# Turning a rounded numerical certificate into a proof: 2 electrons in 3 orbitals of CoNH₃⁺

CoNH₃⁺. We keep 2 electrons in 3 localized RHF/def2-SVP orbitals, and freeze the other 34. Filled in the mean field: 1 = d(Co). Empty: 2 = s(Co), 3 = d′(Co).

H = Σ h_pq E_pq + ½ Σ (pq|rs) (E_pq E_rs − δ_qr E_ps), where E_pq = a†_p↑ a_q↑ + a†_p↓ a_q↓. It is defined by these rounded integrals, in units of 10 millihartree, with h_pq = h_qp and (pq|rs) = (qp|rs) = (rs|pq). Any others are zero.
h11 = −145, h22 = −83, h33 = −140, h23 = −12
(11|11) = 90, (11|22) = 37, (11|33) = 83, (22|22) = 28, (22|33) = 37, (33|33) = 91
(12|12) = 1, (13|13) = 4, (23|23) = 2
(11|23) = 6, (22|23) = 1, (33|23) = 7
(12|13) = 1

Proved bounds are rounded outwards, and the gaps between them come from the printed numbers. Means, estimates and other approximate numbers below are rounded one at a time, so a list of them can miss its exact total in the last digit, and one that shows as zero may just be small.

Let E be the lowest energy of 2 electrons with total spin 1. A numerical solver can find a sum of squares that nearly equals H − L, but its output is inexact, so it proves nothing as it stands. The aim is to repair it while giving up as little of L as possible. We keep very few digits here, so that the cost of each step shows.

## A trial state

H is small enough to diagonalize numerically, so we use the ground state and its energy to choose a short trial state, allowing up to nine configurations and 30 determinants in all. For an upper bound, mix these configurations, where |↑0↑⟩ means a†_1↑ a†_3↑ acting on the vacuum, and so on:
φ1 = |↑0↑⟩
φ2 = |↑↑0⟩
The determinant |↑0↑⟩ has the energy −145 − 140 + 83 − 4 = −206. By the Slater–Condon rules, the lower triangle of ⟨φi|H + 206|φj⟩ is
φ1: 0
φ2: −7, 14
Take ψ = 10 φ1 + 4 φ2. Then ⟨ψ|H + 206|ψ⟩ = −336 and ⟨ψ|ψ⟩ = 116, so E ≤ −206 − 336/116 ≤ −208.89.

## The solver's answer

Let e_pqrs = E_pq E_rs − δ_qr E_ps, n_p = E_pp and T_pq = E_pq + E_qp, with numbers in place of subscripts, as in e1123, let N count the electrons, and let S² be the square of their total spin. P_pp = a_p↓ a_p↑ and P_pq = a_q↓ a_p↑ + a_p↓ a_q↑ remove singlet pairs. R_pq = (√2 a_q↑ a_p↑, a_q↓ a_p↑ + a_q↑ a_p↓, √2 a_q↓ a_p↓) removes a triplet pair. Products of vectors are summed over their components. We give the solver a small penalty, refined over three runs, that favours using fewer operators. Here we let the solver use only one-electron operators and the P and R. The solver says that H − L ≈ Σ G_XY X†Y + Z, with L = −208.9, where
Z = (N − 2)(−103.8 + 43.1 n1 − 6.4 n2 + 42.2 n3 + 6.4 T23) − 0.7(S² − 2)
vanishes on the states in question. G should be positive semidefinite, which would make the first part a sum of squares. It has these blocks, shown by their lower triangles.

Block 1:
P11: 0.4
P22: 0.7, 10.3
P33: 1, 2.6, 3
P23: 0, −0.1, 0, 0

Block 2:
R23: 1.5

Block 3:
n1: 1.3
n2: 0, 14.7
E23: −0.5, −6.1, 2.7
E32: 0.1, 0.7, −0.3, 0
n3: −1.3, −0.3, 0.7, −0.1, 1.3

Block 4:
E12: 0.2
E13: 0.6, 2.4
E21: 0.2, 0.6, 0.2
E31: 0.4, 1.5, 0.4, 0.9

## What is wrong with it

First, the identity isn't exact. To find the error ε = H − L − Z − Σ G X†Y, put everything in normal order, using
P_pr†P_qs = e_pqrs + e_psrq, halved for each P with two equal indices
R_pr†R_qs = e_pqrs − e_psrq
E_qp†E_rs = e_pqrs + δ_qr E_ps
An operator and its adjoint have the same mean in a real state, so we count them together. For example, here are a few coefficients in H, less those in Z and in each block that has them:
e1111: 45 − 43.625 − 0.2 − 1.3 = −0.125
e2222: 14 + 5.875 − 5.15 − 14.7 = 0.025
e2223: 2 − 12.8 + 0.2 + 10.8 = 0.2
e2233: 37 − 36.15 − 1.5 + 0.6 = −0.05
e2332: 2 − 0.7 + 1.5 − 2.7 = 0.1
Altogether,
ε = −0.1 + 0.025 E11 + 0.025 E22 + 0.125 E33 − 0.125 e1111 − 0.05 e1122 − 0.05 e1133 − 0.1 e1212 − 0.1 e1221 + 0.025 e2222 + 0.2 e2223 − 0.05 e2233 + 0.1 e2332 − 0.025 e3333

Second, an optimal G has eigenvalues at zero, and rounding pushes some of them below it. The blocks' lowest eigenvalues, rounded down and checked exactly, are −0.002, 1.5, −0.082 and −0.037.

## The crudest repair

The mean of each E is at most 2 in size, and that of each e at most 4. Adding up the sizes of the coefficients gives ε ≥ −0.1 − 2·0.175 − 4·0.825 = −3.75. A block whose lowest eigenvalue is −η is at least −η Σ X†X, and each X†X is at most its largest eigenvalue:
block 1: Σ X†X ≤ 1 + 1 + 1 + 2 = 5
block 3: Σ X†X ≤ 4 + 4 + 2 + 2 + 4 = 16
block 4: Σ X†X ≤ 2 + 2 + 2 + 2 = 8
So E ≥ −208.9 − 3.75 − 5·0.002 − 16·0.082 − 8·0.037 = −214.268.

## Using the number of pairs

That allows every term of ε to be as bad as the limits of 2 and 4 permit, all at once, although its mean in ψ is only about 0.00. A better way is to treat ε like a Hamiltonian. For a fixed number of particles it is a constant plus a sum over pairs, with its one-particle part shared among each particle's partners. So it is at least that constant, plus the number of singlet pairs times the lowest singlet eigenvalue of that two-particle matrix, and the same for triplets. Here the electrons form 0 singlet and 1 triplet pairs, and the 4 holes 2 and 4. With the eigenvalues rounded down,
by electrons, ε ≥ −0.1
by holes, ε ≥ −0.6 − 2·0.088 − 4·0.034 = −0.912

The same method applies to the sum of the terms −η Σ X†X, whose mean in ψ is about −0.28. By electrons, it is at least −0.283. By holes, it is at least −0.994 − 2·0.081 + 4·0.175 = −0.456. So E ≥ −208.9 − 0.1 − 0.283 = −209.283.

## Letting the pair blocks absorb the errors

An error only matters in the directions where G is nearly zero. Elsewhere G can absorb it for nothing. The blocks of P and R are themselves a two-particle matrix for electrons, and those of their adjoints are one for holes. So add ε, and the terms −η Σ X†X of all the other blocks, to one of these before taking its lowest eigenvalues.
With blocks 1 and 2, by electrons, the sum is at least −0.1 − 0.183 = −0.283.
So E ≥ −208.9 − 0.283 = −209.183.

## Raising only the cheap diagonal entries

Adding η to every diagonal entry of a block costs η times the mean of Σ X†X. It may be cheaper to raise only the entries that its negative directions need, and among those to prefer an X†X with a small mean in ψ.
In block 3 the means are about 1.00, 0.14, 0.86, 0.14 and 0.86. Adding 0.12 for E23, 0.07 for E32 and 0.08 for n3 makes it positive.
In block 4 the means are about 0.00, 0.00, 0.86 and 0.14. Adding 0.06 for E31 makes it positive.
With these in place of the terms in η, the sum by electrons is at least −0.1 − 0.1 = −0.2. So E ≥ −208.9 − 0.2 = −209.1.

## Writing out the squares instead

Another way to make a block positive is to write it as explicit squares. Complete the square on its largest diagonal entry, round the coefficients, and repeat until only rounding errors are left. Squares are positive however they are rounded, and what is left of the block joins ε.
block 3: 14.7|n2 − 0.41 E23 + 0.05 E32 − 0.02 n3|² + 1.3|n1 − 0.38 E23 + 0.08 E32 − n3|²
block 4: 2.4|E13 + 0.25 E12 + 0.25 E21 + 0.63 E31|²
With no terms in η, the sum by electrons is then at least −0.1 − 0.032 = −0.132. So E ≥ −208.9 − 0.132 = −209.032.

## What each repair costs

| repair | loss from L, in millihartree |
| --- | --- |
| adding up the sizes | 53.7 |
| counting pairs | 3.83 |
| absorbing the errors | 2.83 |
| raising only the cheap entries | 2.00 |
| writing out the squares | 1.32 |

## Result

So, rounding outwards, −209.04 ≤ E ≤ −208.89 is proved for this Hamiltonian. The window is 0.15 wide (about 1.5 millihartree). Diagonalizing in floating point gives E ≈ −208.90, which isn't part of the proof.

# The same method for one Be–H σ bond and two empty orbitals of beryllium dihydride

Beryllium dihydride (BeH₂, SMILES [BeH2]). It lies along z. Bond lengths in Å: Be–H3 1.28. We keep 2 electrons in 4 atom-centred combinations of RHF/cc-pVDZ orbitals, and freeze the other 4. They are 1 = sp(Be→H3), 2 = s(H3), 3 = px(Be), 4 = py(Be). Only the Coulomb integrals (pp|qq) and the larger exchange integrals (pq|pq) are kept, and the mean field of the others is included in h.

H = Σ h_pq E_pq + ½ Σ (pq|rs) (E_pq E_rs − δ_qr E_ps), where E_pq = a†_p↑ a_q↑ + a†_p↓ a_q↓. It is defined by these rounded integrals, in units of 10 millihartree, with h_pq = h_qp and (pq|rs) = (qp|rs) = (rs|pq). Any others are zero.
h11 = −53, h22 = −83, h33 = −51, h44 = −51, h12 = −35
(11|11) = 44, (11|22) = 42, (11|33) = 36, (11|44) = 36, (22|22) = 89, (22|33) = 30, (22|44) = 30, (33|33) = 37, (33|44) = 33, (44|44) = 37
(13|13) = 6, (14|14) = 6

Let E be the lowest energy of 2 electrons with total spin 0.

## A trial state

H is small enough to diagonalize numerically, so we use the ground state and its energy to choose a short trial state, allowing up to nine configurations and 30 determinants in all. For an upper bound, mix these configurations, where |↑↓00⟩ means a†_1↑ a†_2↓ acting on the vacuum, and so on:
φ1 = |↑↓00⟩ − |↓↑00⟩
φ2 = |0200⟩
φ3 = |2000⟩
φ4 = |0020⟩ + |0002⟩
The determinant |↑↓00⟩ has the energy −53 − 83 + 42 = −94. By the Slater–Condon rules, the lower triangle of ⟨φi|H + 94|φj⟩ is
φ1: 0
φ2: −70, 17
φ3: −70, 0, 32
φ4: 0, 0, 12, 58
Take ψ = 50 φ1 + 46 φ2 + 39 φ3 − 3 φ4. Then ⟨ψ|H + 94|ψ⟩ = −512642 and ⟨ψ|ψ⟩ = 8655, so E ≤ −94 − 512642/8655 ≤ −153.23.

## The solver's answer

S_pq = ½ a_p† σ a_q, with σ the Pauli matrices, is a spin vector. The solver says that H − L ≈ Σ G_XY X†Y + Z, with L = −153.24, where
Z = (N − 2)(−67 + 18 n1 + 26.9 n2 + 17.2 n3 + 17.2 n4 + 3.8 T12) − 1.3 S²
vanishes on the states in question. G should be positive semidefinite, which would make the first part a sum of squares. It has these blocks, shown by their lower triangles.

Block 1:
P11: 5.5
P22: 6, 6.6
P33: 3.8, 4.2, 2.7
P44: 3.8, 4.2, 2.7, 2.7
P12: −4.7, −5.1, −3.3, −3.3, 4

Block 2:
R12: 19

Block 3:
P11†: 6.2
P22†: 5.5, 4.9
P33†: 0.3, 0.3, 0
P44†: 0.3, 0.3, 0, 0
P12†: 5, 4.4, 0.3, 0.3, 4

Block 4:
n1: 11.6
E12: −9, 7
E21: 10.7, −8.3, 9.9
n2: −11.7, 9, −10.8, 11.7
n3: −0.5, 0.4, −0.4, 0.5, 0
n4: −0.5, 0.4, −0.4, 0.5, 0, 0

Block 5:
E13: 0.2
E23: 1.2, 5.6
E31: 0.2, 0.7, 0.1
E32: −0.1, −0.5, −0.1, 0

Block 6:
E14: 0.2
E24: 1.2, 5.6
E41: 0.2, 0.7, 0.1
E42: −0.1, −0.5, −0.1, 0

Block 7:
E34: 0.3
E43: −0.3, 0.3

Block 8:
S11: 19.2
S12: −5.1, 1.3
S21: 12.9, −3.4, 8.6
S22: 4.6, −1.2, 3.1, 1.1
S33: −5.1, 1.3, −3.4, −1.2, 1.3
S44: −5.1, 1.3, −3.4, −1.2, 1.3, 1.3

Block 9:
S13: 2.4
S23: 8.8, 32.3
S31: −1, −3.8, 0.4
S32: 0.6, 2.3, −0.3, 0.2

Block 10:
S14: 2.4
S24: 8.8, 32.3
S41: −1, −3.8, 0.4
S42: 0.6, 2.3, −0.3, 0.2

Block 11:
S34: 1.3
S43: 1.3, 1.3

## What is wrong with it

First, the identity isn't exact. To find the error ε = H − L − Z − Σ G X†Y, put everything in normal order, using
P_pr†P_qs = e_pqrs + e_psrq, halved for each P with two equal indices
R_pr†R_qs = e_pqrs − e_psrq
E_qp†E_rs = e_pqrs + δ_qr E_ps
S_qp†S_rs = ¾ δ_qr E_ps − ¼ e_pqrs − ½ e_psrq
The adjoints of P and R give the same two-electron terms, along with one-electron terms and constants from their commutators. For example, here are a few coefficients in H, less those in Z and in each block that has them:
e1111: 22 − 18.975 − 2.75 − 3.1 − 11.6 + 14.4 = −0.025
e1122: 42 − 45.55 − 4 − 19 − 4 + 23.4 + 7.25 = 0.1
e1221: −1.3 − 4 + 19 − 4 − 16.9 + 7.075 = −0.125
e1222: −7.6 + 10.2 − 8.8 + 3.6 + 2.85 = 0.25
e2233: 30 − 44.75 − 1 − 0.6 + 16.25 = −0.1
Altogether,
ε = 0.14 + 0.025 E11 + 0.3 E12 − 0.025 E22 + 0.1 E33 + 0.1 E44 − 0.025 e1111 + 0.1 e1112 + 0.1 e1122 − 0.125 e1221 + 0.25 e1222 − 0.15 e1233 − 0.15 e1244 − 0.05 e1332 − 0.05 e1442 − 0.1 e2233 − 0.1 e2244 − 0.05 e2323 + 0.025 e2332 − 0.05 e2424 + 0.025 e2442 − 0.05 e3333 − 0.1 e3344 − 0.15 e3434 + 0.05 e3443 − 0.05 e4444

Second, an optimal G has eigenvalues at zero, and rounding pushes some of them below it. The blocks' lowest eigenvalues, rounded down and checked exactly, are −0.052, 19, −0.096, −0.114, −0.095, −0.095, 0, −0.139, −0.066, −0.066 and 0.

## The crudest repair

Adding up the sizes of the coefficients gives ε ≥ 0.14 − 2·0.55 − 4·1.75 = −7.96. A block whose lowest eigenvalue is −η is at least −η Σ X†X, and each X†X is at most its largest eigenvalue:
block 1: Σ X†X ≤ 1 + 1 + 1 + 1 + 2 = 6
block 3: Σ X†X ≤ 1 + 1 + 1 + 1 + 2 = 6
block 4: Σ X†X ≤ 4 + 2 + 2 + 4 + 4 + 4 = 20
block 5: Σ X†X ≤ 2 + 2 + 2 + 2 = 8
block 6: Σ X†X ≤ 2 + 2 + 2 + 2 = 8
block 8: Σ X†X ≤ 0.75 + 1.5 + 1.5 + 0.75 + 0.75 + 0.75 = 6
block 9: Σ X†X ≤ 1.5 + 1.5 + 1.5 + 1.5 = 6
block 10: Σ X†X ≤ 1.5 + 1.5 + 1.5 + 1.5 = 6
So E ≥ −153.24 − 7.96 − 6·0.052 − 6·0.096 − 20·0.114 − 8·0.095 − 8·0.095 − 6·0.139 − 6·0.066 − 6·0.066 = −167.514.

## Using the number of pairs

That allows every term of ε to be as bad as the limits of 2 and 4 permit, all at once, although its mean in ψ is only about 0.59. A better way is to treat ε like a Hamiltonian. Here the electrons form 1 singlet and 0 triplet pairs, and the 6 holes 6 and 9. With the eigenvalues rounded down,
by electrons, ε ≥ 0.14 − 0.515 = −0.375
by holes, ε ≥ −0.46 − 6·0.213 − 9·0.05 = −2.188

The same method applies to the sum of the terms −η Σ X†X, whose mean in ψ is about −1.90. By electrons, it is at least −0.576 − 1.383 = −1.959. By holes, it is at least −2.136 − 6·0.382 = −4.428. So E ≥ −153.24 − 0.375 − 1.959 = −155.574.

## Letting the pair blocks absorb the errors

The blocks of P and R are themselves a two-particle matrix for electrons, and those of their adjoints are one for holes. So add ε, and the terms −η Σ X†X of all the other blocks, to one of these before taking its lowest eigenvalues.
With blocks 1 and 2, by electrons, the sum is at least −0.436 − 1.221 = −1.657.
With block 3, by holes, the sum is at least −2.596 − 6·0.414 + 9·0.04 = −4.72.
So E ≥ −153.24 − 1.657 = −154.897.
We try the remaining repairs only by electrons.

## Raising only the cheap diagonal entries

In block 3 the means are about 0.25, 0.18, 1.00, 1.00 and 1.16. Adding 0.21 for P11†, 0.1 for P33†, 0.1 for P44† and 0.05 for P12† makes it positive.
In block 4 the means are about 1.28, 1.64, 1.51, 1.56, 0.00 and 0.00. Adding 0.07 for E12, 0.02 for E21, 0.19 for n2, 0.28 for n3 and 0.28 for n4 makes it positive.
In block 5 the means are about 0.00, 0.00, 0.93 and 1.07. Adding 0.22 for E13, 0.05 for E31 and 0.09 for E32 makes it positive.
In block 6 the means are about 0.00, 0.00, 0.93 and 1.07. Adding 0.22 for E14, 0.05 for E41 and 0.09 for E42 makes it positive.
In block 8 the means are about 0.43, 0.37, 0.26, 0.43, 0.00 and 0.00. Adding 0.09 for S11, 0.13 for S12, 0.05 for S21, 0.03 for S22, 0.23 for S33 and 0.23 for S44 makes it positive.
In block 9 the means are about 0.00, 0.00, 0.70 and 0.80. Adding 0.05 for S13 and 0.08 for S31 makes it positive.
In block 10 the means are about 0.00, 0.00, 0.70 and 0.80. Adding 0.05 for S14 and 0.08 for S41 makes it positive.
With these in place of the terms in η, the sum by electrons is at least −0.37 − 1.526 = −1.896. So E ≥ −153.24 − 1.896 = −155.136.

## Writing out the squares instead

block 3: 6.2|P11† + 0.89 P22† + 0.05 P33† + 0.05 P44† + 0.81 P12†|²
block 4: 11.7|n2 − n1 + 0.77 E12 − 0.92 E21 + 0.04 n3 + 0.04 n4|²
block 5: 5.6|E23 + 0.21 E13 + 0.13 E31 − 0.09 E32|²
block 6: 5.6|E24 + 0.21 E14 + 0.13 E41 − 0.09 E42|²
block 8: 19.2|S11 − 0.27 S12 + 0.67 S21 + 0.24 S22 − 0.27 S33 − 0.27 S44|²
block 9: 32.3|S23 + 0.27 S13 − 0.12 S31 + 0.07 S32|²
block 10: 32.3|S24 + 0.27 S14 − 0.12 S41 + 0.07 S42|²
With no terms in η, the sum by electrons is then at least −0.03766 − 0.376 = −0.41366. So E ≥ −153.24 − 0.41366 = −153.65366.

## What each repair costs

| repair | loss from L, in millihartree |
| --- | --- |
| adding up the sizes | 143 |
| counting pairs | 23.3 |
| absorbing the errors | 16.6 |
| raising only the cheap entries | 19.0 |
| writing out the squares | 4.14 |

## Result

So, rounding outwards, −153.66 ≤ E ≤ −153.23 is proved for this Hamiltonian. The window is 0.43 wide (about 4.3 millihartree). Diagonalizing in floating point gives E ≈ −153.23, which isn't part of the proof.

# The same method for one Be–H σ bond and two empty orbitals of beryllium dihydride with its Be–H3 bond stretched to 2.20 Å

Beryllium dihydride (BeH₂, SMILES [BeH2]), with its Be–H3 bond stretched from 1.28 to 2.20 Å. It lies along z. We keep 2 electrons in 4 atom-centred combinations of RHF/cc-pVDZ orbitals, and freeze the other 4. They are 1 = sp(Be→H3), 2 = s(H3), 3 = px(Be), 4 = py(Be). Only the Coulomb integrals (pp|qq) and the larger exchange integrals (pq|pq) are kept, and the mean field of the others is included in h.

H = Σ h_pq E_pq + ½ Σ (pq|rs) (E_pq E_rs − δ_qr E_ps), where E_pq = a†_p↑ a_q↑ + a†_p↓ a_q↓. It is defined by these rounded integrals, in units of 10 millihartree, with h_pq = h_qp and (pq|rs) = (qp|rs) = (rs|pq). Any others are zero.
h11 = −58, h22 = −77, h33 = −43, h44 = −43, h12 = −13
(11|11) = 44, (11|22) = 31, (11|33) = 34, (11|44) = 34, (22|22) = 68, (22|33) = 21, (22|44) = 21, (33|33) = 37, (33|44) = 33, (44|44) = 37
(13|13) = 5, (14|14) = 5

Let E be the lowest energy of 2 electrons with total spin 0.

## A trial state

H is small enough to diagonalize numerically, so we use the ground state and its energy to choose a short trial state, allowing up to nine configurations and 30 determinants in all. For an upper bound, mix these configurations, where |↑↓00⟩ means a†_1↑ a†_2↓ acting on the vacuum, and so on:
φ1 = |↑↓00⟩ − |↓↑00⟩
φ2 = |0200⟩
φ3 = |2000⟩
φ4 = |0020⟩ + |0002⟩
The determinant |↑↓00⟩ has the energy −58 − 77 + 31 = −104. By the Slater–Condon rules, the lower triangle of ⟨φi|H + 104|φj⟩ is
φ1: 0
φ2: −26, 18
φ3: −26, 0, 32
φ4: 0, 0, 10, 110
Take ψ = 20 φ1 + 15 φ2 + 11 φ3 − φ4. Then ⟨ψ|H + 104|ψ⟩ = −19228 and ⟨ψ|ψ⟩ = 1148, so E ≤ −104 − 19228/1148 ≤ −120.74.

## The solver's answer

The solver says that H − L ≈ Σ G_XY X†Y + Z, with L = −120.76, where
Z = (N − 2)(−60.4 + 15 n1 + 25 n2 + 14.5 n3 + 14.5 n4 + 2.1 T12) − 3.6 S²
vanishes on the states in question. G should be positive semidefinite, which would make the first part a sum of squares. It has these blocks, shown by their lower triangles.

Block 1:
P11: 8.3
P22: 2.4, 0.7
P33: 4.5, 1.3, 2.5
P44: 4.5, 1.3, 2.5, 2.5
P12: −3, −0.9, −1.6, −1.6, 1.1

Block 2:
R12: 6

Block 3:
R34: 3.2

Block 4:
n1: 6.7
E12: −3.6, 2
E21: 5, −2.7, 3.7
n2: −6.7, 3.6, −5, 6.7
n3: 1.2, −0.6, 0.9, −1.2, 0.2
n4: 1.2, −0.6, 0.9, −1.2, 0.2, 0.2

Block 5:
E13: 0.3
E23: 1.1, 5
E31: 0.1, 0.3, 0
E32: 0, −0.1, 0, 0

Block 6:
E14: 0.3
E24: 1.1, 5
E41: 0.1, 0.3, 0
E42: 0, −0.1, 0, 0

Block 7:
E34: 0.2
E43: −0.2, 0.2

Block 8:
S11: 8.8
S12: −4.3, 2.2
S21: 4.9, −2, 3.9
S22: 2.9, −1.5, 1.3, 1
S33: −1.3, 0.6, −0.7, −0.4, 0.2
S44: −1.3, 0.6, −0.7, −0.4, 0.2, 0.2

Block 9:
S13: 0.6
S23: 4.7, 36.3
S31: −0.3, −1.9, 0.1
S32: 0.1, 0.8, 0, 0

Block 10:
S14: 0.6
S24: 4.7, 36.3
S41: −0.3, −1.9, 0.1
S42: 0.1, 0.8, 0, 0

Block 11:
S34: 1.3
S43: 1.3, 1.3

## What is wrong with it

First, the identity isn't exact.
For example, here are a few coefficients in H, less those in Z and in each block that has them:
e1221: −3.6 − 1.1 + 6 − 5.7 + 4.425 = 0.025
e1222: −4.2 + 1.8 + 2.8 − 0.3 = 0.1
e1331: 5 − 3.6 − 0.3 − 1.3 + 0.175 = −0.025
e1441: 5 − 3.6 − 0.3 − 1.3 + 0.175 = −0.025
e3443: −3.6 + 3.2 − 0.4 + 0.2 + 0.65 = 0.05
Altogether,
ε = −0.04 + 0.025 E11 − 0.1 E12 + 0.1 E33 + 0.1 E44 + 0.05 e1111 − 0.1 e1112 + 0.025 e1221 + 0.1 e1222 − 0.15 e1233 − 0.15 e1244 − 0.15 e1313 − 0.1 e1323 − 0.025 e1331 + 0.05 e1332 − 0.15 e1414 − 0.1 e1424 − 0.025 e1441 + 0.05 e1442 + 0.05 e2233 + 0.05 e2244 + 0.1 e2323 + 0.075 e2332 + 0.1 e2424 + 0.075 e2442 − 0.15 e3434 + 0.05 e3443

Second, an optimal G has eigenvalues at zero, and rounding pushes some of them below it. The blocks' lowest eigenvalues, rounded down and checked exactly, are −0.026, 6, 3.2, −0.065, −0.032, −0.032, 0, −0.064, −0.073, −0.073 and 0.

## The crudest repair

Adding up the sizes of the coefficients gives ε ≥ −0.04 − 2·0.325 − 4·1.875 = −8.19. A block whose lowest eigenvalue is −η is at least −η Σ X†X, and each X†X is at most its largest eigenvalue:
block 1: Σ X†X ≤ 1 + 1 + 1 + 1 + 2 = 6
block 4: Σ X†X ≤ 4 + 2 + 2 + 4 + 4 + 4 = 20
block 5: Σ X†X ≤ 2 + 2 + 2 + 2 = 8
block 6: Σ X†X ≤ 2 + 2 + 2 + 2 = 8
block 8: Σ X†X ≤ 0.75 + 1.5 + 1.5 + 0.75 + 0.75 + 0.75 = 6
block 9: Σ X†X ≤ 1.5 + 1.5 + 1.5 + 1.5 = 6
block 10: Σ X†X ≤ 1.5 + 1.5 + 1.5 + 1.5 = 6
So E ≥ −120.76 − 8.19 − 6·0.026 − 20·0.065 − 8·0.032 − 8·0.032 − 6·0.064 − 6·0.073 − 6·0.073 = −132.178.

## Using the number of pairs

That allows every term of ε to be as bad as the limits of 2 and 4 permit, all at once, although its mean in ψ is only about −0.06. A better way is to treat ε like a Hamiltonian. Here the electrons form 1 singlet and 0 triplet pairs, and the 6 holes 6 and 9. With the eigenvalues rounded down,
by electrons, ε ≥ −0.04 − 0.257 = −0.297
by holes, ε ≥ 0.56 − 6·0.409 − 9·0.09 = −2.704

The same method applies to the sum of the terms −η Σ X†X, whose mean in ψ is about −0.88. By electrons, it is at least −0.885. By holes, it is at least −1.196 − 6·0.121 − 9·0.001 = −1.931. So E ≥ −120.76 − 0.297 − 0.885 = −121.942.

## Letting the pair blocks absorb the errors

The blocks of P and R are themselves a two-particle matrix for electrons, and those of their adjoints are one for holes. So add ε, and the terms −η Σ X†X of all the other blocks, to one of these before taking its lowest eigenvalues.
With blocks 1, 2 and 3, by electrons, the sum is at least −0.04 − 0.879 = −0.919.
So E ≥ −120.76 − 0.919 = −121.679.

## Raising only the cheap diagonal entries

In block 4 the means are about 1.12, 1.79, 1.60, 1.48, 0.00 and 0.00. Adding 0.05 for E21, 0.14 for n3 and 0.14 for n4 makes it positive.
In block 5 the means are about 0.00, 0.00, 0.91 and 1.09. Adding 0.07 for E13, 0.03 for E31 and 0.01 for E32 makes it positive.
In block 6 the means are about 0.00, 0.00, 0.91 and 1.09. Adding 0.07 for E14, 0.03 for E41 and 0.01 for E42 makes it positive.
In block 8 the means are about 0.52, 0.29, 0.16, 0.52, 0.00 and 0.00. Adding 0.13 for S11, 0.03 for S22, 0.08 for S33 and 0.08 for S44 makes it positive.
In block 9 the means are about 0.00, 0.00, 0.68 and 0.82. Adding 0.13 for S13, 0.07 for S31 and 0.06 for S32 makes it positive.
In block 10 the means are about 0.00, 0.00, 0.68 and 0.82. Adding 0.13 for S14, 0.07 for S41 and 0.06 for S42 makes it positive.
With these in place of the terms in η, the sum by electrons is at least −0.04 − 0.589 = −0.629. So E ≥ −120.76 − 0.629 = −121.389.

## Writing out the squares instead

block 4: 6.7|n1 − 0.54 E12 + 0.75 E21 − n2 + 0.18 n3 + 0.18 n4|²
block 5: 5|E23 + 0.22 E13 + 0.06 E31 − 0.02 E32|²
block 6: 5|E24 + 0.22 E14 + 0.06 E41 − 0.02 E42|²
block 8: 8.8|S11 − 0.49 S12 + 0.56 S21 + 0.33 S22 − 0.15 S33 − 0.15 S44|² + 1.14|S21 + 0.36 S12 − 0.29 S22 + 0.03 S33 + 0.03 S44|²
block 9: 36.3|S23 + 0.13 S13 − 0.05 S31 + 0.02 S32|²
block 10: 36.3|S24 + 0.13 S14 − 0.05 S41 + 0.02 S42|²
With no terms in η, the sum by electrons is then at least −0.04 − 0.11 = −0.15. So E ≥ −120.76 − 0.15 = −120.91.

## What each repair costs

| repair | loss from L, in millihartree |
| --- | --- |
| adding up the sizes | 114 |
| counting pairs | 11.8 |
| absorbing the errors | 9.19 |
| raising only the cheap entries | 6.29 |
| writing out the squares | 1.50 |

## Result

So −120.91 ≤ E ≤ −120.74 is proved for this Hamiltonian. The window is 0.17 wide (about 1.7 millihartree). Diagonalizing in floating point gives E ≈ −120.76, which isn't part of the proof.

# The same method for one Be–H σ bond and two empty orbitals of beryllium dihydride with its Be–H3 bond stretched to 3.30 Å

Beryllium dihydride (BeH₂, SMILES [BeH2]), with its Be–H3 bond stretched from 1.28 to 3.30 Å. It lies along z. We keep 2 electrons in 4 atom-centred combinations of RHF/cc-pVDZ orbitals, and freeze the other 4. They are 1 = sp(Be→H3), 2 = s(H3), 3 = px(Be), 4 = py(Be). Only the Coulomb integrals (pp|qq) and the larger exchange integrals (pq|pq) are kept, and the mean field of the others is included in h.

H = Σ h_pq E_pq + ½ Σ (pq|rs) (E_pq E_rs − δ_qr E_ps), where E_pq = a†_p↑ a_q↑ + a†_p↓ a_q↓. It is defined by these rounded integrals, in units of 10 millihartree, with h_pq = h_qp and (pq|rs) = (qp|rs) = (rs|pq). Any others are zero.
h11 = −51, h22 = −69, h33 = −37, h44 = −37, h12 = −5
(11|11) = 41, (11|22) = 22, (11|33) = 32, (11|44) = 32, (22|22) = 59, (22|33) = 16, (22|44) = 16, (33|33) = 37, (33|44) = 33, (44|44) = 37
(13|13) = 4, (14|14) = 4

Let E be the lowest energy of 2 electrons with total spin 0.

## A trial state

H is small enough to diagonalize numerically, so we use the ground state and its energy to choose a short trial state, allowing up to nine configurations and 30 determinants in all. For an upper bound, mix these configurations, where |↑↓00⟩ means a†_1↑ a†_2↓ acting on the vacuum, and so on:
φ1 = |↑↓00⟩ − |↓↑00⟩
φ2 = |0200⟩
φ3 = |2000⟩
The determinant |↑↓00⟩ has the energy −51 − 69 + 22 = −98. By the Slater–Condon rules, the lower triangle of ⟨φi|H + 98|φj⟩ is
φ1: 0
φ2: −10, 19
φ3: −10, 0, 37
Take ψ = 20 φ1 + 9 φ2 + 5 φ3. Then ⟨ψ|H + 98|ψ⟩ = −3136 and ⟨ψ|ψ⟩ = 906, so E ≤ −98 − 3136/906 ≤ −101.46.

## The solver's answer

The solver says that H − L ≈ Σ G_XY X†Y + Z, with L = −101.48, where
Z = (N − 2)(−50.7 + 9.3 n1 + 22.2 n2 + 13.4 n3 + 13.4 n4 + 0.3 T12) − 2.7 S²
vanishes on the states in question. G should be positive semidefinite, which would make the first part a sum of squares. It has these blocks, shown by their lower triangles.

Block 1:
P11: 7.7
P22: 0.4, 0
P33: 3.9, 0.2, 2
P44: 3.9, 0.2, 2, 2
P12: −1, 0, −0.5, −0.5, 0.1

Block 2:
P13: 1.3
P23: −0.1, 0

Block 3:
P14: 1.3
P24: −0.1, 0

Block 4:
R12: 2.8

Block 5:
R34: 2

Block 6:
n1: 5.4
E12: −1.4, 0.3
E21: 2.4, −0.6, 1.1
n2: −5.4, 1.4, −2.4, 5.4
n3: 3.4, −0.8, 1.5, −3.4, 2.1
n4: 3.4, −0.8, 1.5, −3.4, 2.1, 2.1

Block 7:
E13: 0.1
E23: 0.5, 4.5
E31: 0, 0.1, 0

Block 8:
E14: 0.1
E24: 0.5, 4.5
E41: 0, 0.1, 0

Block 9:
S11: 0.1
S12: −0.1, 0.1
S21: 0.6, −0.6, 5.9
S22: −0.1, 0.1, −1.1, 0.2

Block 10:
S13: 0.1
S23: 1.8, 28.6
S31: 0, −0.6, 0
S32: 0, 0.1, 0, 0

Block 11:
S14: 0.1
S24: 1.8, 28.6
S41: 0, −0.6, 0
S42: 0, 0.1, 0, 0

Block 12:
S34: 1.3
S43: 1.3, 1.3

## What is wrong with it

First, the identity isn't exact.
For example, here are a few coefficients in H, less those in Z and in each block that has them:
e1144: 32 − 24.05 − 1.3 − 6.8 + 0.05 = −0.1
e1331: 4 − 2.7 − 1.3 − 0.1 + 0.025 = −0.075
e1441: 4 − 2.7 − 1.3 − 0.1 + 0.025 = −0.075
e2244: 16 − 36.95 + 6.8 + 14.3 = 0.15
e3344: 33 − 28.15 − 2 − 4.2 + 1.3 = −0.05
Altogether,
ε = 0.08 + 0.025 E11 − 0.075 E33 − 0.075 E44 + 0.15 e1112 − 0.1 e1133 − 0.1 e1144 − 0.1 e1212 − 0.1 e1222 + 0.1 e1313 − 0.1 e1323 − 0.075 e1331 + 0.1 e1332 + 0.1 e1414 − 0.1 e1424 − 0.075 e1441 + 0.1 e1442 + 0.025 e2222 + 0.15 e2233 + 0.15 e2244 − 0.05 e2323 − 0.05 e2332 − 0.05 e2424 − 0.05 e2442 − 0.025 e3333 − 0.05 e3344 − 0.05 e3434 − 0.05 e3443 − 0.025 e4444

Second, an optimal G has eigenvalues at zero, and rounding pushes some of them below it. The blocks' lowest eigenvalues, rounded down and checked exactly, are −0.077, −0.008, −0.008, 2.8, 2, −0.143, −0.005, −0.005, −0.008, −0.052, −0.052 and 0.

## The crudest repair

Adding up the sizes of the coefficients gives ε ≥ 0.08 − 2·0.175 − 4·2.025 = −8.37. A block whose lowest eigenvalue is −η is at least −η Σ X†X, and each X†X is at most its largest eigenvalue:
block 1: Σ X†X ≤ 1 + 1 + 1 + 1 + 2 = 6
block 2: Σ X†X ≤ 2 + 2 = 4
block 3: Σ X†X ≤ 2 + 2 = 4
block 6: Σ X†X ≤ 4 + 2 + 2 + 4 + 4 + 4 = 20
block 7: Σ X†X ≤ 2 + 2 + 2 = 6
block 8: Σ X†X ≤ 2 + 2 + 2 = 6
block 9: Σ X†X ≤ 0.75 + 1.5 + 1.5 + 0.75 = 4.5
block 10: Σ X†X ≤ 1.5 + 1.5 + 1.5 + 1.5 = 6
block 11: Σ X†X ≤ 1.5 + 1.5 + 1.5 + 1.5 = 6
So E ≥ −101.48 − 8.37 − 6·0.077 − 4·0.008 − 4·0.008 − 20·0.143 − 6·0.005 − 6·0.005 − 4.5·0.008 − 6·0.052 − 6·0.052 = −113.956.

## Using the number of pairs

That allows every term of ε to be as bad as the limits of 2 and 4 permit, all at once, although its mean in ψ is only about 0.09. A better way is to treat ε like a Hamiltonian. Here the electrons form 1 singlet and 0 triplet pairs, and the 6 holes 6 and 9. With the eigenvalues rounded down,
by electrons, ε ≥ 0.08 − 0.359 = −0.279
by holes, ε ≥ 0.58 − 6·0.329 − 9·0.105 = −2.339

The same method applies to the sum of the terms −η Σ X†X, whose mean in ψ is about −1.18. By electrons, it is at least −1.19. By holes, it is at least −2.814 − 6·0.286 + 9·0.175 = −2.955. So E ≥ −101.48 − 0.279 − 1.19 = −102.949.

## Letting the pair blocks absorb the errors

The blocks of P and R are themselves a two-particle matrix for electrons, and those of their adjoints are one for holes. So add ε, and the terms −η Σ X†X of all the other blocks, to one of these before taking its lowest eigenvalues.
With blocks 1, 2, 3, 4 and 5, by electrons, the sum is at least 0.08 − 1.202 = −1.122.
So E ≥ −101.48 − 1.122 = −102.602.

## Raising only the cheap diagonal entries

In block 6 the means are about 0.99, 1.94, 1.82, 1.24, 0.00 and 0.00. Adding 0.13 for E12, 0.43 for n3 and 0.43 for n4 makes it positive.
In block 7 the means are about 0.00, 0.00 and 0.94. Adding 0.01 for E31 makes it positive.
In block 8 the means are about 0.00, 0.00 and 0.94. Adding 0.01 for E41 makes it positive.
In block 9 the means are about 0.66, 0.13, 0.04 and 0.66. Adding 0.01 for S22 makes it positive.
In block 10 the means are about 0.00, 0.00, 0.70 and 0.80. Adding 0.12 for S13, 0.04 for S31 and 0.01 for S32 makes it positive.
In block 11 the means are about 0.00, 0.00, 0.70 and 0.80. Adding 0.12 for S14, 0.04 for S41 and 0.01 for S42 makes it positive.
With these in place of the terms in η, the sum by electrons is at least 0.08 − 2.05 = −1.97. So E ≥ −101.48 − 1.97 = −103.45.

## Writing out the squares instead

block 6: 5.4|n1 − 0.26 E12 + 0.44 E21 − n2 + 0.63 n3 + 0.63 n4|²
block 7: 4.5|E23 + 0.11 E13 + 0.02 E31|²
block 8: 4.5|E24 + 0.11 E14 + 0.02 E41|²
block 9: 5.9|S21 + 0.1 S11 − 0.1 S12 − 0.19 S22|²
block 10: 28.6|S23 + 0.06 S13 − 0.02 S31|²
block 11: 28.6|S24 + 0.06 S14 − 0.02 S41|²
With no terms in η, the sum by electrons is then at least 0.08 − 0.406 = −0.326. So E ≥ −101.48 − 0.326 = −101.806.

## What each repair costs

| repair | loss from L, in millihartree |
| --- | --- |
| adding up the sizes | 125 |
| counting pairs | 14.7 |
| absorbing the errors | 11.2 |
| raising only the cheap entries | 19.7 |
| writing out the squares | 3.26 |

## Result

So, rounding outwards, −101.81 ≤ E ≤ −101.46 is proved for this Hamiltonian. The window is 0.35 wide (about 3.5 millihartree). Diagonalizing in floating point gives E ≈ −101.48, which isn't part of the proof.